The quadrupole moment Θ_xx of uracil from density matrices under an energy cap

Uracil, C₄H₄N₂O₂, is the planar ring NH–C(O)–NH–C(O)–CH–CH, numbered 1 to 6 in that order, with O7 on C2 and O8 on C4. The ring atoms lie on a circle in the yz plane, with z pointing from its centre to N1 and numbers increasing from +z towards +y, and outside bonds are radial. It has N1–C2 = 1.39, C2–N3 = 1.39, N3–C4 = 1.40, C4–C5 = 1.47, C5–C6 = 1.36, C6–N1 = 1.37, C2–O7 = 1.22, C4–O8 = 1.22, N–H = 1.01 and C–H = 1.09 Å. Ĥ is the Coulomb Hamiltonian of 10 π electrons (48 more are frozen) in 8 orbitals: π₁² π₂² π₃² π₄² π₅² of Hartree–Fock (RHF) in cc-pVDZ, and the 3 virtual π combinations closest to the STO-3G space. Its rounded integrals define a finite-basis problem, not the continuum one. Energies are in mEh, with totals counted from E(RHF) = −412.495 Eh. The Fock levels are π₁ −660 (25% on C2), π₂ −562 (30% on O8), π₃ −518 (25% on O7), π₄ −424 (44% on N3), π₅ −358 (44% on C5), π₆ 184 (41% on C6), π₇ 247 (48% on C2) and π₈ 386 (28% on C4). Percentages are uncertified weights of orbitals on atoms and, below, of vectors in excitations i → a of the RHF determinant (only the largest are listed).

ψ is the lowest of 1176 ¹A′ states (in Cs), and A is the quadrupole moment Θ_xx, ½Σq(3x² − r²) over all charges q, about the centre of nuclear charge (in ea₀²). Operators are projected on these states. Enclose ⟨A⟩ in ψ by semidefinite programs over the 1108 elements of the one- and two-electron density matrices, given the electron number N, the spin S and an upper bound U on the energy. Bounds are rounded outwards. Widths are taken from the printed bounds; other table entries, intermediate steps and diagnostics use unrounded values.

The one-electron matrix of A has the rounded eigenvalues 0.8, 1.76, 2.01, 3.22, 3.58, 4.53, 9.76, 10.29, and the nuclei and frozen electrons add −44.55. Filling the unrounded ones from either end with 5 pairs gives A₋ = −21.9 ≤ A ≤ A₊ = 18.3. Shell by shell, RHF gives −44.554 (nuclei and frozen electrons) + 2×2.782 (π₁) + 2×5.020 (π₂) + 2×4.647 (π₃) + 2×5.924 (π₄) + 2×4.531 (π₅) ≈ 1.25. Every state has ⟨O†O⟩ ≥ 0 for O ~ aa (D), a†a† (Q) and a†a (G), and ⟨O†O + OO†⟩ ≥ 0 for aaa (T1). For O ~ a†a that keep its spin and spatial symmetry, the eigenstate ψ also obeys 28 Brillouin equations ⟨[Ĥ, O]⟩ = 0 (B) and, being the lowest, stability, ⟨[O†, [Ĥ, O]]⟩ ≥ 0 (St). So ⟨A⟩ lies between the extremes of A over all density matrices that pass these tests and have ⟨Ĥ⟩ ≤ U; no gap is needed. With U = −65.56, from full CI, verified dual solutions give these intervals, whose widths are in units of 0.838, the distance from RHF's 1.253 to the uncertified true 0.415:
conditions | largest block | seconds | energy ≥ | ⟨A⟩ | width
D and occupations ≤ 2 | 36 | 2.5 | −3839 | [−21.9, 18.3] | 48
DQ | 36 | 4.3 | −203 | [−6.1, 6.6] | 15
DQG | 64 | 11 | −72.7 | [−1.1, 1.9] | 3.6
DQG + B | 64 | 9.7 | −72.7 | [−0.3, 1.0] | 1.6
DQG + T1 | 168 | 37 | −68.6 | [−0.6, 1.4] | 2.4
DQG + T1 + B | 168 | 36 | −68.6 | [−0.01, 0.79] | 0.95

B removes 57% of the DQG width. It cannot raise the energy bound, since the relaxed set is closed under orbital rotations. T1 takes the distance from that bound to U from 7.14 to 3.04, for which a square-root law predicts a width of 3×√(3.04/7.14) ≈ 2.0; it is 2. Keeping occupations between 0 and 2, DQG + B gives [−0.3, 1.1] without D, [−0.9, 1.4] without Q and [−5.6, 4.4] without G.

On states of this N and S, with the squares O†O sorted by O's spin, the DQG certificates read, with rounded multipliers, A + 1.1 ⪰ 0.102(U − Ĥ) + squares, whose mean in ψ includes 52% from singlet G, 20% from singlet Q and 16% from triplet G; and 1.9 − A ⪰ 0.101(U − Ĥ) + squares, whose mean in ψ includes 50% from singlet G, 20% from singlet Q and 19% from triplet G. DQG's extreme one-electron density matrices (uncertified) differ most in:
element | of A | at the minimum | in ψ | at the maximum
π₄–π₆ | 1.77 | −0.087 | −0.022 | 0.044
π₂–π₇ | 2.29 | −0.092 | −0.035 | 0.018
π₃–π₇ | 1.91 | −0.080 | −0.022 | 0.029
π₄–π₈ | 1.91 | −0.050 | −0.015 | 0.049
The minimum has |⟨[Ĥ, O]⟩| = 87 for the rotation of π₂ into π₇, and a violated doublet T1 condition, led by a(π₅) a(π₅) a(π₈). The maximum has |⟨[Ĥ, O]⟩| = 86 for the rotation of π₂ into π₇, and a violated doublet T1 condition, led by a(π₅) a(π₅) a(π₈).

Looser caps give these intervals, beside the extremes over genuine states under the same cap:
cap U | all ¹A′ states (uncertified) | DQG | DQG + B | DQG + B + St
none | – | [−21.9, 18.3] | [−18.5, 12.9] | [−9.2, 7.8]
0 (RHF) | [−4.0, 4.7] | [−4.2, 5.0] | [−1.9, 2.1] | [−1.9, 2.1]
−62.4 (CISD) | [−0.6, 1.4] | [−1.4, 2.2] | [−0.4, 1.1] | [−0.4, 1.1]
−65.56 (full CI) | [0.373, 0.457] | [−1.1, 1.9] | [−0.3, 1.0] | [−0.3, 1.0]

Under the RHF and CISD caps, DQG + B gives a narrower interval than perfect knowledge of which density matrices belong to states would. With no cap, B and St leave 42% of DQG's interval, and B alone 78%. The RHF value, 1.253, is first excluded by DQG + B, and DQG + T1 + B proves that correlation in this space lowers ⟨A⟩ by 0.46 to 1.27 ea₀². The sign of ⟨A⟩ is left open.